Lower bounds from smaller clusters, for charges (+3, +2, −2, −2) of masses (10, 10, 1.5, 1)

Four point charges move in continuous three-dimensional space, with H = Σ pᵢ²/2mᵢ + Σᵢ<ⱼ qᵢqⱼ/rᵢⱼ and ħ = 1. Particles 1 to 4 have charges +3, +2, −2, −2 and masses 10, 10, 1.5, 1. E is the bottom of the spectrum, at zero total momentum. Labels such as 13 name groups of particles. Bound E by splitting H.

Bounds are rounded outwards (lower ones down, upper ones up), with each ν in the sums over pairs rounded down. Gaps, and percentages of them, come from the printed numbers.

If H is split into pieces, E is at least the sum of their ground energies. An attraction −g/r with kinetic energy νk²/2, where the momentum k is conjugate to the separation, has the ground energy −g²/(2ν). An isolated pair has ν = 1/mᵢ + 1/mⱼ:
attracting pairs | g | ν | energy alone
13 | 6 | 23/30 | −23.48
14 | 6 | 1.1 | −16.36
23 | 4 | 23/30 | −10.43
24 | 4 | 1.1 | −80/11

Drop the repulsions (12, 34) and divide each particle's kinetic energy equally among its attractions. Rounded down, the pairs get ν₁₃ = ν₂₃ = 0.3833; ν₁₄ = ν₂₄ = 0.55, so E ≥ −½[36/0.3833 + 36/0.55 + 16/0.3833 + 16/0.55] ≥ −115.11. Better, particle 1 gives all to 13; 2 gives all to 23; 3 gives 0.63 to 13 and 0.37 to 23; 4 gives 0.6 to 14 and 0.4 to 24. Then ν₁₃ = 0.52; ν₁₄ = 0.6; ν₂₃ = 0.3466; ν₂₄ = 0.4, and E ≥ −½[36/0.52 + 36/0.6 + 16/0.3466 + 16/0.4] ≥ −107.70.

At zero total momentum p₁ can be eliminated, and any combination Σcₙpₙ with cⱼ − cᵢ = 1 (and c₁ = 0) is conjugate to the separation of i and j. A semidefinite program picks
k₁₃ = 0.3p₂ + p₃ + 0.16p₄, ν₁₃ = 0.603
k₁₄ = 0.19p₂ + 0.09p₃ + p₄, ν₁₄ = 0.777
k₂₃ = −0.42p₂ + 0.58p₃ − 0.14p₄, ν₂₃ = 0.441
k₂₄ = −0.26p₂ − 0.08p₃ + 0.74p₄, ν₂₄ = 0.542
To three decimals, Σνk² is 0.197p₂² + 0.761p₃² + 1.098p₄² + 0.196p₂·p₃ + 0.196p₂·p₄ + 0.197p₃·p₄, and twice the kinetic energy is 0.2p₂² + 0.767p₃² + 1.1p₄² + 0.2p₂·p₃ + 0.2p₂·p₄ + 0.2p₃·p₄. Unrounded, the latter minus the former is positive semidefinite. So E ≥ −½[36/0.603 + 36/0.777 + 16/0.441 + 16/0.542] ≥ −85.92.

A triple can also keep part of a repulsion. Each takes a positive part of the kinetic form, which fixes its three ν (rounded here, with their shares of the isolated values; the rest of each is spent in triples that lack that pair). Its energy is at least inf (hφ)/φ for its Hamiltonian h and any φ > 0 (Barta). Here log φ is a polynomial of 255 terms in compactified distances, and Bernstein expansions verify the infimum. With optimized shares:
134: potential −3/r₁₃ − 3.42/r₁₄ + 3.48/r₃₄, with ν₁₃ = 0.3482 (45%), ν₁₄ = 0.4494 (41%), ν₃₄ = 0.3758 (23%). Its pair 14 alone would have −13.01, and the triple is above −13.178.
234: potential −0.44/r₂₃ − 0.6/r₂₄ + 0.52/r₃₄, with ν₂₃ = 0.07138 (9.3%), ν₂₄ = 0.11325 (10%), ν₃₄ = 0.01967 (1.2%). Its pair 24 alone would have −1.589, and the triple is above −1.629.
123: potential −3/r₁₃ − 3.56/r₂₃ + 3.72/r₁₂, with ν₁₃ = 0.4106 (54%), ν₂₃ = 0.5685 (74%), ν₁₂ = 0.0279 (14%). Its pair 23 alone would have −11.15, and the triple is above −11.622.
124: potential −2.58/r₁₄ − 3.4/r₂₄ + 2.28/r₁₂, with ν₁₄ = 0.6189 (56%), ν₂₄ = 0.7990 (73%), ν₁₂ = 0.0229 (11%). Its pair 24 alone would have −7.234, and the triple is above −8.951.
So E ≥ −13.178 − 1.629 − 11.622 − 8.951 ≥ −35.38.

From above, 200 correlated Gaussians give E ≤ −31.58, in ball arithmetic. Relative to that energy:
pieces | E ≥ | gap | seconds
pairs, equal shares | −115.11 | 265% | –
pairs, tuned shares | −107.70 | 241% | –
pairs, mixed momenta | −85.92 | 172% | 0.03
triples | −35.38 | 12% | 88
Thus −35.38 ≤ E ≤ −31.58, from the row for triples. Triples close 93% of the gap that pairs leave.

The rest is uncertified. The triples' own trial energies add up to −35.12, so up to about 6.8% of their gap comes from bounding them, and the rest from the splitting. With the repulsions dropped, the best triples would give about −82.0. In the Gaussian state the repulsion is 13.9 (12) and 10.4 (34), or 45% of the pairs' gap of 54.34. Each triple's mean in that state exceeds its bound. The last column is the loss, relative to |E|, of the best splitting without that triple and its copies.
triple | mean | excess, over all copies | loss without it
134 | −11.550 | 1.628 | 26%
234 | −0.924 | 0.705 | 1.2%
123 | −10.895 | 0.727 | 49%
124 | −8.213 | 0.738 | 28%

The relaxations' optimal ⟨1/r⟩, beside the Gaussian state's:
pairs | coupling | pairs' optimum | triples' optimum | Gaussians
12 | +6 | dropped | 2.6 | 2.32
13 | −6 | 9.95 | 6.1 | 7.02
14 | −6 | 7.72 | 4.1 | 3.45
23 | −4 | 9.07 | 4.1 | 2.78
24 | −4 | 7.38 | 3.9 | 3.37
34 | +4 | dropped | 1.7 | 2.59